A waveguide of width 3 with one bulge

x | 0 | 2 | 5 | 7 | 8 | 9 | 13 | 17
ceiling | 3 | 2 | 0 | 1 | 2 | 1 | 2 | −3
floor | 0 | −1 | −1 | 0 | −1 | −3 | −4 | −6

Two hard walls run straight between these heights, and level beyond them. Bound the eigenvalues λₙ of −∇² below the continuum.

Bounds are rounded outwards (lower ones down, upper ones up), and all levels with the potential V are rounded down. Gaps and percentages come from the printed numbers, and those over 300% keep two significant digits.

The continuum's edge is π²/9 = 1.096623. A cross-section of width w costs at least V = π²/w², so the lowest level of −f″ + Vf is a lower bound. Trial states f(x) times the local transverse ground state instead see W = V + (π²(a² + ab + b²)/3 + (a − b)²/4)/w², where a and b are the floor's and ceiling's slopes. So every level of −f″ + Wf is an upper bound (Born–Huang).

x | w | a, b | Ww²
0 to 2 | 3 | −1/2, −1/2 | 5π²/4 = 12.34
2 to 5 | 3 to 1 | 0, −2/3 | 31π²/27 + 1/9 = 11.44
5 to 7 | 1 | 1/2, 1/2 | 5π²/4 = 12.34
7 to 8 | 1 to 3 | −1, 1 | 4π²/3 + 1 = 14.16
8 to 9 | 3 to 4 | −2, −1 | 10π²/3 + 1/4 = 33.15
9 to 13 | 4 to 6 | −1/4, 1/4 | 49π²/48 + 1/16 = 10.14
13 to 17 | 6 to 3 | −1/2, −5/4 | 29π²/16 + 9/64 = 18.03

At the energy edge − κ², the solution that decays on the left starts with f′/f = κ. By Sturm, a level lies lower exactly if f has a node or ends with f′/f < −κ. In unit steps, integrate with each step's least V at κ = 0.82, and with its largest W at κ = 0.66. The integration carries unrounded values.

to x | w there | least V | f′/f | largest W | f′/f
1 | 3 | 1.097 | 0.820 | 1.371 | 0.805
2 | 3 | 1.097 | 0.820 | 1.371 | 0.835
3 | 7/3 | 1.097 | 0.820 | 2.102 | 1.162
4 | 5/3 | 1.813 | 1.139 | 4.119 | 1.839
5 | 1 | 3.553 | 1.747 | 11.443 | 3.281
6 | 1 | 9.870 | 3.070 | 12.337 | 3.417
7 | 1 | 9.870 | 3.073 | 12.337 | 3.417
8 | 3 | 1.097 | 1.027 | 14.159 | 3.674
9 | 4 | 0.617 | 0.615 | 3.683 | 1.777
10 | 9/2 | 0.487 | 0.422 | 0.634 | 0.626
11 | 5 | 0.395 | 0.275 | 0.501 | 0.275
12 | 11/2 | 0.326 | 0.135 | 0.406 | −0.004
13 | 6 | 0.274 | −0.020 | 0.335 | −0.372
14 | 21/4 | 0.274 | −0.182 | 0.654 | −0.604
15 | 9/2 | 0.358 | −0.306 | 0.890 | −0.893
16 | 15/4 | 0.487 | −0.349 | 1.282 | −1.466
17 | 3 | 0.702 | −0.139 | 2.003 | node

The first ends above −0.82 with no node, so no level is below 0.4242. The second has a node, so λ₁ ≤ 0.6611. These and finer steps give these levels, where with V only the first is a bound:

step | levels with V | with W
1 | 0.4360, 0.7688, 1.095643 | 0.6600
1/4 | 0.4664, 0.8260 | 0.6088
1/32 | 0.4767, 0.8450 | 0.5963

Cutting off a lead 1.5 widths down with a Robin wall of coefficient κ leaves a tail that costs at least its threshold minus κ². So λₙ is at least the smaller of that and the cut region's n-th level, which finite elements bound by Lehmann–Goerisch. The same functions, with tails that decay at the rate κ, give upper bounds. Binding is the edge minus the upper bound.

n | κ | lower | upper | binding/edge | gap/binding
1 | 0.7251 | 0.570716 | 0.570720 | 48.0% | 0.00076%
2 | 0.2644 | 1.02661 | 1.02665 | 6.38% | 0.057%

Neumann cuts at x = 0 and 17 leave level 3 at or above 1.356, so exactly two levels lie below the edge. Of the binding energies of the first two, in steps of 1/32, V gives 118% and 360%, and W gives 95% and nothing.